Ising model on the Kekulé-distorted honeycomb lattice, with J₁, J₂ and h

The infinite Kekulé-distorted honeycomb lattice has sites (0,−2), (2,−2), (−2,0), (2,0), (−2,2), (0,2), repeated with periods (7,0) and (0,7), with metric R² = x² + xy + y². Each site has a spin σ = ±1, and H = Σ J σᵢσⱼ − Σ h σᵢ, counting each pair once, with couplings labelled by symmetry class.

class | R² | example | pairs per site
1 | 4 | (2,0) to (0,2) | 1
2 | 9 | (2,0) to (5,0) | 1/2

Bound the ground-state energy per site, E₀, for (J₁, J₂, h) = (−8, 2, 1), (3, −1, 3) and (2, −2, 3).

With spatial averages M = ⟨σ⟩ and C = ⟨σᵢσⱼ⟩, the energy per site is E = J₁C₁ + (1/2)J₂C₂ − hM. An inequality that holds in every state of a small cluster can be averaged over all the cluster's symmetry images. That makes it a linear constraint on these moments in any configuration, periodic or not. Below, a, b, c, … are the values on a cluster's sites, in order, and brackets give the classes of their pairs. Each step adds a constraint that the last optimum violates, and minimizes E again. The steps were picked from a wider search, with the final certificate known.

For (−8, 2, 1), E = −M − 8C₁ + C₂. Term by term, E ≥ −10 at the moments (M, C₁, C₂) = (1, 1, −1).
On the pair a (2,0), b (5,0) [in class 2], L₁ = ⟨(1−a)(1−b)⟩ = 1 − 2M + C₂ ≥ 0. It was −2 at the last optimum; now linear programming gives E ≥ −9 at (0, 1, −1).
On the 6-site cluster a (5,2), b (5,0), c (2,0), d (0,2), e (0,5), f (2,5) [ab, cd, ef in class 1; bc, de, fa in 2], one of a = b, b ≠ c, c = d, d ≠ e, e = f, f ≠ a must fail. Their failure rates obey 3(1 − C₁)/2 + 3(1 + C₂)/2 ≥ 1, or L₂ = 4 − 3C₁ + 3C₂ ≥ 0. It was −2; now E ≥ −26/3 at (1/3, 1, −1/3).
The certificate is E + 26/3 = (1/2)L₁ + (1/6)L₂ + (15/2)(1 − C₁), in which no term is negative. From above, a search of periodic cells suggests σ = −1 only where x − y ≡ 2, 4, 17, 19 mod 21 (18-site cell). Per cell 0 of 18 and 6 of 9 pairs are antiparallel, which matches the optimum, so E₀ = −26/3.
Relative to the ordering energy (a uniformly random configuration’s energy minus this one’s), 26/3, the gap went 15%, 3.8%, 0, and dropping one constraint reopens it to 7.7% (L₁) or 3.8% (L₂). For general couplings the multipliers are h/2 on L₁, (J₂ − h)/6 on L₂ and (h − 2J₁ − J₂)/2 on (1 − C₁). Varying h alone, the proof holds for 0 ≤ h ≤ 2. Above 2 the structure is beaten by σ = +1 everywhere, with moments (1, 1, 1).

For (3, −1, 3), E = −3M + 3C₁ − (1/2)C₂. With L₁ and L₂, E ≥ −13/2 at (1, −1, 1).
On (2,0), (0,2) [in class 1], L₃ = ⟨(1−a)(1−b)⟩ = 1 − 2M + C₁ ≥ 0. It was −2; now E ≥ −7/2 at (0, −1, 1).
On a (5,2), b (2,5), c (0,5), d (0,2), e (2,0), f (5,0) [bc, de, fa in 1; ab, cd, ef in 2], one of a = b, b ≠ c, c = d, d ≠ e, e = f, f ≠ a must fail. Their failure rates obey 3(1 − C₂)/2 + 3(1 + C₁)/2 ≥ 1, or L₄ = 4 + 3C₁ − 3C₂ ≥ 0. It was −2; now E ≥ −19/6 at (0, −1, 1/3).
The certificate is E + 19/6 = (3/2)L₃ + (1/6)L₄ + (1 + C₁). Take σ = −1 only where 2x + y ≡ 2, 5, 10, 11 mod 14 (12-site cell). Per cell 12 of 12 and 2 of 6 pairs are antiparallel, which matches the optimum, so E₀ = −19/6.
Relative to the ordering energy, 19/6, the gap went 105%, 11%, 0, and dropping one constraint reopens it to 63% (L₃) or 11% (L₄). The simpler choice of σ = −1 only where x − y ≡ 2, 3 mod 7 (6-site cell) has moments (0, −1, −1), so the certificate's nonzero term is L₄ = 4, and it lies (1/6)·4 = 2/3 above the lower bound.

For (2, −2, 3), E = −3M + 2C₁ − C₂. With L₁ to L₄, E ≥ −8/3 at (1/3, −1/3, 1).
The certificate is E + 8/3 = (3/2)L₃ + (1/6)L₄ + (1/2)(1 − C₂). Take σ = −1 only where x + y ≡ 0 mod 7 (6-site cell). Per cell 4 of 6 and 0 of 3 pairs are antiparallel, which matches the optimum, so E₀ = −8/3.
Relative to the ordering energy, 8/3, dropping one constraint reopens the gap to 75% (L₃) or 13% (L₄). As C₁ = −1/3 + (1/3)L₄ − (1 − C₂), any configuration within ε of E₀ has −1/3 − 2ε ≤ C₁ ≤ −1/3 + 2ε.

The searches whose results were kept took 0.2 s.